How much frustration a ferromagnet on a modulated body-centred cubic lattice survives, J = (−1, −0.5, J₃)

Spins 1/2 sit on an infinite body-centred cubic lattice with a periodic pattern of couplings. Its 3D cell has four sites (A1 to A4), and A4(0,0,−1) is A4 shifted by (0,0,−1) cells. Each cell's 16 bonds form three symmetry classes:
class 1, J₁ = −1: A1–A2, A1–A3, A2–A4, A3–A4(0,0,−1) (making chains)
class 2, J₂ = −0.5: A1–A2(1,0,0), A1–A2(0,−1,0), A1–A3(−1,0,0), A1–A3(0,−1,0), A2–A4(−1,0,0), A2–A4(0,−1,0), A3–A4(1,0,−1), A3–A4(0,−1,−1) (making separate nets)
class 3, J₃ > 0: A1–A2(1,−1,0), A1–A3(−1,−1,0), A2–A4(−1,−1,0), A3–A4(1,−1,−1) (making chains)
H = Σ J Sᵢ·Sⱼ counts each bond once, with ħ = 1. Bound J₃*, the largest J₃ at which the fully polarized state is a ground state.

Bounds are rounded outwards (lower ones down, upper ones up), and a tiny safety margin can shift even round values. Gaps and percentages come from the printed bounds.

Let p₁, p₂, p₃ average the singlet projector Π = 1/4 − S·S by class. A cell's energy exceeds the polarized state's by 4p₁ + 4p₂ − 4J₃p₃. Three spins obey aΠ₁₂ + bΠ₂₃ ≥ Π₁₃/(1/a + 1/b) for a, b > 0, like conductances in series. The path A1–A3–A1(1,0,0)–A2(1,−1,0) spans a class-3 bond. Sharing each ferromagnetic coupling among that path's symmetry copies gives 1 to its one class-1 bond and 1/2 to each of its two class-2 bonds. So J₃* ≥ 1/(1 + 2 × 2) = 1/5.

To test magnons of long wavelength, tilt the spins by small angles proportional to u = 0, 0, 0, 0 on A1, A2, A3, A4, growing by 0, 1 and 0 per cell along the axes. A bond's Π is then proportional to (Δu)², and by class Σ(Δu)² is 0, 4 × 1² = 4 and 4 × 1² = 4. So J₃* ≤ (0.5 × 4)/4 = 1/2 = 0.5.

Each of these optimized states lies below the polarized one for J₃ over its entry, by interval arithmetic.
state | J₃* ≤
eight unentangled spins, repeated by (1,0,0) (0,2,0) (0,0,1), with p₃ = 0.50 | 0.501
one 16-site cluster, repeated by (2,0,0) (1,−2,0) (0,0,1), with p₃ = 0.57 | 0.452
one 16-site cluster joined by four 4-site gates, repeated by (2,0,0) (1,−2,0) (0,0,1), with p₃ = 0.59 | 0.444
A search for compact bound states of two, three or four magnons found none that beats one magnon.

Spread the coefficients of 4p₁ + 4p₂ − 4J₃p₃ over a cluster to make an operator W, perhaps with added terms whose weights cancel over equivalent places. If W ≥ 0, then summing its symmetry copies shows that no state lies below the polarized one, so J₃* ≥ J₃. Here are six of 50 clusters tried with tuned weights, each the best trade-off of bound and simplicity in its size range, except V, picked as a weaker contrast:
I, a square with two of its 20 neighbours: A1, A2, A1(−1,0,0), A3(−1,0,0), A1(0,1,0), A1(−1,1,0)
II, a square with four of its 20 neighbours: A1, A2, A1(−1,0,0), A2(0,−1,0), A3(−1,−1,0), A4(−1,−1,0), A1(0,−1,0), A2(−1,0,0)
III, a square with seven of its 22 neighbours: A1, A2, A4(0,−1,0), A2(1,−1,0), A2(0,−1,0), A1(−1,0,0), A1(0,−1,0), A3(−1,−1,0), A2(1,0,0), A1(1,0,0), A3(0,−1,0)
IV, A1 with its eight neighbours and four further sites: A1, A2(0,−1,0), A3(0,−1,0), A2, A3, A2(1,−1,0), A3(−1,−1,0), A2(1,0,0), A3(−1,0,0), A1(1,0,0), A1(−1,0,0), A4(0,−1,0), A4(0,−1,−1)
V, a square with eight of its 22 neighbours and one further site: A1, A2, A4, A2(1,0,0), A1(−1,0,0), A4(−1,0,0), A2(−1,0,0), A1(0,1,0), A4(0,−1,0), A2(0,1,0), A2(0,−1,0), A2(1,1,0), A2(1,−1,0)
VI, A1 with its eight neighbours and five further sites: A1, A2, A3, A1(0,1,0), A2(1,0,0), A3(−1,0,0), A2(0,−1,0), A3(0,−1,0), A2(1,−1,0), A3(−1,−1,0), A1(1,0,0), A1(−1,0,0), A4(0,−1,0), A4(0,−1,−1)
The table has the best J₃ at which a search by Newton's method certified each, to 0.001, with the number of free weights in brackets.
cluster | sites | equal weights | tuned weights | added pair terms | added four-site terms | gap relative to 0.444 | seconds
I | 6 | 0.199 | 0.199 (1) | 0.288 (2) | none free | 35% | 0.3
II | 8 | 0.262 | 0.274 (4) | none free | none free | 38% | 0.7
III | 11 | 0.293 | 0.312 (17) | 0.334 (36) | not run | 25% | 9
IV | 13 | 0.319 | 0.323 (9) | 0.351 (21) | not run | 21% | 18
V | 13 | 0.223 | 0.249 (8) | 0.327 (23) | not run | 26% | 15
VI | 14 | 0.276 | 0.327 (11) | 0.355 (28) | not run | 20% | 18

At J₃ = 0.32, number the sites of IV from 1 to 13 and share out these weights evenly:
Π, class 1, total 4: 1.8 over 1–4, 1–5; 1.1 over 2–12, 3–13; 1.1 over 8–10, 9–11
Π, class 2, total 4: 0.7 over 1–2, 1–3; 0.6 over 1–8, 1–9; 0.8 over 4–11, 5–10; 0.7 over 4–12, 5–13; 0.6 over 6–10, 7–11; 0.6 over 6–12, 7–13
Π, class 3, total −1.28: −0.5 over 1–6, 1–7; −0.38 over 2–11, 3–10; −0.4 over 8–12, 9–13
Interval Cholesky factorization proves W ≥ 0.0035 outside the polarized multiplet, where it vanishes, so J₃* ≥ 0.32. The table's 0.323 comes from a separate certificate at that J₃, with the weights tuned to seven decimals.

The best lower bound is the table's entry for VI with added pair terms, whose certificate isn't printed. So 0.355 ≤ J₃* ≤ 0.444. Cluster VI closes 64% of the distance from 0.2 to 0.444. The softest single magnon found would put the threshold at 0.500, which the state of one 16-site cluster joined by four 4-site gates proves too high by at least 0.056.